Second-order bounds on the dipole moment μ_z of carbonyl fluoride

Carbonyl fluoride, F₂CO, is planar (yz), with C–O in that order along the twofold axis z. It has C–F = 1.32 Å, C–O = 1.17 Å and ∠FCO = 126°. Ĥ is the Coulomb Hamiltonian of 24 electrons (8 more are frozen) in 14 orbitals: 4a₁² 2b₂² 5a₁² 6a₁² 3b₂² 1b₁² 7a₁² 1a₂² 8a₁² 4b₂² 2b₁² 5b₂² of Hartree–Fock (RHF) in cc-pVDZ, and the lowest 2 of the 4 virtual combinations closest to the STO-3G space. Its rounded integrals define a finite-basis problem, not the continuum one. Energies are in Eh, with totals counted from E(RHF) = −311.633 Eh. The Fock levels are 4a₁ −1.756 (77% on F), 2b₂ −1.681 (87% on F), 5a₁ −1.481 (63% on O), 6a₁ −0.950 (73% on F), 3b₂ −0.857 (70% on F), 1b₁ −0.808 (71% on F), 7a₁ −0.798 (60% on F), 1a₂ −0.718 (100% on F), 8a₁ −0.700 (55% on O), 4b₂ −0.695 (99% on F), 2b₁ −0.573 (65% on O), 5b₂ −0.553 (82% on O), 3b₁ 0.213 (61% on C) and 9a₁ 0.426 (57% on C). Percentages are uncertified weights of orbitals on sets of like atoms and, below, of vectors in excitations i → a of the RHF determinant (only the largest are listed).

ψ is the lowest of 861 ¹A₁ states (in C₂v), and A is the dipole moment μ_z, Σqz over all charges q, about the centre of nuclear charge (in D). Operators are projected on these states. Enclose ⟨A⟩ in ψ with a width quadratic in the error of the trial states φ: the normalized Møller–Plesset wavefunctions through a given order. A sharp floor under the second level may be used. Bounds are rounded outwards. Widths are taken from the printed bounds; other table entries, intermediate steps and diagnostics use unrounded values.

As exceptions, shares of the width and ratios quoted in the text come from the printed numbers. The bound s on the sine of φ's angle to ψ is rounded up.

The one-electron matrix of A has the rounded eigenvalues −7.79, −6.21, −5.77, −3.94, −0.75, 0.48, 1.27, 1.69, 2.69, 2.96, 2.97, 3.04, 4.42, 4.52, and the frozen electrons add −1.86. Filling the unrounded ones from either end with 12 pairs gives A₋ = −20.7 ≤ A ≤ A₊ = 25.3. The second ¹A₁ level (83% 2b₁ → 3b₁), rounded down, is β = 0.435. A verified Cholesky factorization of Ĥ − β plus a rank-one term proves that only ψ lies below it (this step needs the whole matrix, and is not timed below). Let E and a be the means in φ, r = (Ĥ − E)φ, σ = ‖r‖ and f = (A − a)φ. By Temple and Eckart, the sine of φ's angle to ψ is at most s = σ/√(σ² + (β − E)²).

For x ⊥ φ, subtracting [Ĥ, |x⟩⟨φ| − |φ⟩⟨x|] from A leaves ⟨A⟩ unchanged since ψ is an eigenstate (the hypervirial theorem). In φ, the mean becomes a′ = a − 2⟨r, x⟩ and the spread ρ = ‖f − Kx‖, where K is Ĥ − E projected off φ. Splitting ψ along and across φ then puts ⟨A⟩ between a′ ∓ 2sρ + s²(A∓ − a′ ∓ 2σ‖x‖), and solving Kx ≈ f removes the term linear in s.

Order 3 has E = −0.0546 and σ = 0.01829, so s = 0.01829/√(0.01829² + 0.4896²) ≈ 0.0374. It has a = −0.8595, ‖f‖ = 3.886 and ⟨r, f⟩ = −0.0110. On f, K has mean 0.63976 and root mean square 0.68077, so the best multiple is x = (0.63976/0.68077²) f = 1.38 f, with ρ = 3.886×√(1 − (0.63976/0.68077)²) ≈ 1.33. With x minimizing ρ among m vectors f, Kf, …:
m | ms | ρ | ‖x‖ | a′ | 2sρ | lower | upper
0 | – | 3.89 | 0 | −0.8595 | 0.290 | −1.18 | −0.53
1 | 2 | 1.33 | 5.36 | −0.8290 | 0.0992 | −0.96 | −0.69
2 | 6 | 0.817 | 6.11 | −0.8221 | 0.0610 | −0.92 | −0.72
4 | 11 | 0.325 | 6.65 | −0.8123 | 0.0242 | −0.87 | −0.75
8 | 16 | 0.0300 | 6.82 | −0.8096 | 0.00224 | −0.840 | −0.770
16 | 23 | 0.000207 | 6.83 | −0.8098 | 1.54×10⁻⁵ | −0.838 | −0.773

At m = 8 the bounds are −0.8096 − 0.00224 − 0.00139×(19.89 + 0.25) and −0.8096 + 0.00224 + 0.00139×(26.11 + 0.25). The two terms in ρ are then 6.4% of the width, against 89% at m = 0. The last x is 84% 2b₁ → 3b₁, and its largest contributions to a′ − a are 0.026 (2b₁ → 3b₁), 0.017 (2b₁² → 3b₁²) and 0.0056 (1b₁ 2b₁ → 3b₁²).

Diagonalization gives −0.80993, from which these errors are counted. Each row uses the first m within 15% of its best width, and the last column divides its width by 0.239, the distance from RHF's −1.049 to the uncertified true −0.810 (A₋ or A₊ marks a bound no better than that):
φ | dimension | σ | s | error of a | of the last a′ | width at m = 0 | m used | lower | upper | relative width
RHF | 1 | 0.307 | 0.577 | −0.24 | −0.017 | 26 | 2 | −11 | 11 | 92
order 1 | 94 | 0.0988 | 0.201 | −0.21 | 0.0027 | 5.1 | 8 | −1.7 | 0.4 | 8.8
order 2 | 861 | 0.0403 | 0.0823 | −0.12 | 0.00075 | 1.7 | 8 | −0.96 | −0.62 | 1.4
order 3 | 861 | 0.0183 | 0.0374 | −0.050 | 0.00013 | 0.65 | 8 | −0.840 | −0.770 | 0.29
order 4 | 861 | 0.00819 | 0.0168 | −0.023 | 3.4×10⁻⁵ | 0.28 | 8 | −0.817 | −0.801 | 0.067
order 6 | 861 | 0.00172 | 0.00351 | −0.0034 | 1.5×10⁻⁶ | 0.056 | 16 | −0.81018 | −0.80960 | 0.0024

From order 1 to order 6, s falls 57-fold, the plain width 91-fold and the corrected one 3600-fold. The RHF value, −1.048886, is first excluded by order 2, and order 6 proves that correlation in this space raises ⟨A⟩ by 0.23870 to 0.23929 D. ⟨A⟩ is negative, as order 2 is the first to prove. Of the uncertified shift, 0.239, changes of occupation (chiefly 6a₁ −0.007, 1b₁ −0.009, 2b₁ −0.041, 3b₁ +0.055 and 9a₁ +0.022) supply 0.025. The other 0.214 is off-diagonal, A_pq times the density matrix, with its largest terms from 2b₁–3b₁ (2×2.67×0.0310 ≈ 0.17) and 1b₁–2b₁ (2×2.54×0.0135 ≈ 0.069).

Changing C–F from 1.32 Å, with new orbitals, order 6 gives:
C–F | RHF | range | s | m | ρ | a′ | lower | upper
1.10 Å | −2.75 | [−23.7, 20] | 0.0014 | 16 | 7.7×10⁻⁵ | −2.484711 | −2.484752 | −2.484667
1.50 Å | 0.04 | [−20.7, 27.3] | 0.016 | 16 | 0.00041 | 0.224 | 0.218 | 0.231
1.80 Å | 1.18 | [−21.4, 30] | 0.13 | 8 | 0.050 | 1.08 | 0.70 | 1.55
2.10 Å | 1.62 | [−22.2, 32.5] | 0.36 | 4 | 0.74 | 0.6 | −2.9 | 5.2

So ⟨A⟩ rises at each step up to 1.80 Å, and it has opposite signs at 1.32 Å and 1.50 Å.